Random isotopes in a harmonic triangular tube: the zero-point energy

Atoms of mass 1 on the infinite triangular tube (three legs, joined by a triangle of rungs at every step) have one displacement x each. A site has 2 leg bonds and 2 rung bonds. A bond costs ½K(x_i − x_j)², with K = 2 (leg) and 1 (rung), and each site has a tether 4x². Independently, with probability 1/3, each atom has its mass multiplied by 9.
Bound the quantum ground-state energy per atom, e, with ħ = 1.

Bounds and ranges, including those in percent, are rounded outwards (lower ends down, upper ends up). Gaps and other percentages come from the printed bounds.

Let ξ = 1 or 1/9 be the factor on an atom's inverse mass, so that ξ_k = ⟨ξᵏ⟩ = 19/27, 163/243, 1459/2187, 13123/19683, 118099/177147. With D the force-constant matrix in mass-weighted coordinates, e = ½ tr √D per atom. This is 1.858389 to 1.858390 if every ξ = 1, and 0.619463 to 0.619464 if every ξ = 1/9. It is jointly concave in the ξ's and, as a trace norm, jointly convex in their square roots. By Jensen's inequality, the uniform crystal with ξ = 19/27 gives e ≤ 1.559, and that with ξ = 49/81 = ⟨√ξ⟩² gives e ≥ 1.445. The latter is also the energy of two pure domains, up to rounding.

At most μ₀ = 1 mode per atom can have ω > 0. The moments μ_k = tr Dᵏ per atom are sums over closed walks on the atoms. Staying has the weight 14/m, and stepping along a bond −K/m. Using one atom j times brings a factor ξ_j:
μ₁ = 14ξ₁ = 266/27
μ₂ = 196ξ₂ + 10ξ₁² = 99454/729
μ₃ = 2744ξ₃ + 420ξ₁ξ₂ − 2ξ₁³ ≈ 2028.144
μ₄ = 38416ξ₄ + 7840ξ₁ξ₃ + 3954ξ₂² + 20ξ₁²ξ₂ + 32ξ₁⁴ ≈ 31086.75
μ₅ = 537824ξ₅ + 137200ξ₁ξ₄ + 139580ξ₂ξ₃ + 2660ξ₁²ξ₃ + 2650ξ₁ξ₂² + 2160ξ₁³ξ₂ − 80ξ₁⁵ ≈ 487592.9

Now 2e sums ω over the modes, and μ_k sums ω²ᵏ. By Hölder's inequality, e ≤ ½√(μ₀μ₁) ≤ 1.5694 and e ≥ ½√(μ₁³/μ₂) ≥ 1.3237. Polynomials that are nonnegative for ω ≥ 0 and have no odd power beyond ω, summed over the modes, do better:
(ω − 1.5)²(ω − 4)²(ω² + 11ω + 36.25) = ω⁶ − 42.5ω⁴ + 841.5625ω² − 1996.5ω + 1305 ≥ 0, so 3993e ≤ 1305μ₀ + 841.5625μ₁ − 42.5μ₂ + μ₃, or e ≤ 1.4591.
ω(ω − 3)²(ω − 4)²(61ω³ + 854ω² + 4309ω + 8232) = 61ω⁸ − 3194ω⁶ + 64621ω⁴ − 762480ω² + 1185408ω ≥ 0, so 2370816e ≥ 762480μ₁ − 64621μ₂ + 3194μ₃ − 61μ₄, or e ≥ 1.3824.

Such polynomials with n double roots need the moments up to μ_2n, and the best roots are Gauss nodes. The moments are exact, from an expansion in the fluctuations of ξ with the listed number of terms.
n | μ_2n/μ_(2n−1) | terms | e ≥ | e ≤ | gap/upper bound | seconds from n − 1 to n
2 | 15.3 | 332 | 1.388 | 1.458 | 4.8% | 0.003
3 | 16.0 | 1648 | 1.4373 | 1.4470 | 0.67% | 0.004
4 | 16.5 | 7348 | 1.44534 | 1.44650 | 0.080% | 0.01
5 | 16.9 | 29862 | 1.44586 | 1.44643 | 0.039% | 0.04
6 | 17.1 | 115950 | 1.446137 | 1.446367 | 0.016% | 0.2
8 | 17.5 | 1586048 | 1.446350 | 1.446359 | 0.00062% | 4
In all, 1.446350 ≤ e ≤ 1.446359.

The random mixture lies 0.064% to 0.066% above two pure domains, so zero-point motion strictly favours demixing. At other probabilities, with n = 7:
probability | μ₁ | μ₂ | e ≥ | e ≤ | excess over domains
0.1 | 574/45 | 74902/405 | 1.734862 | 1.734882 | 0.021% to 0.023%
0.25 | 98/9 | 12446/81 | 1.549426 | 1.549457 | 0.049% to 0.052%
0.5 | 70/9 | 2762/27 | 1.239954 | 1.239988 | 0.082% to 0.086%
0.75 | 14/3 | 1402/27 | 0.929919 | 0.929989 | 0.077% to 0.086%
0.9 | 2.8 | 998/45 | 0.743692 | 0.743735 | 0.045% to 0.052%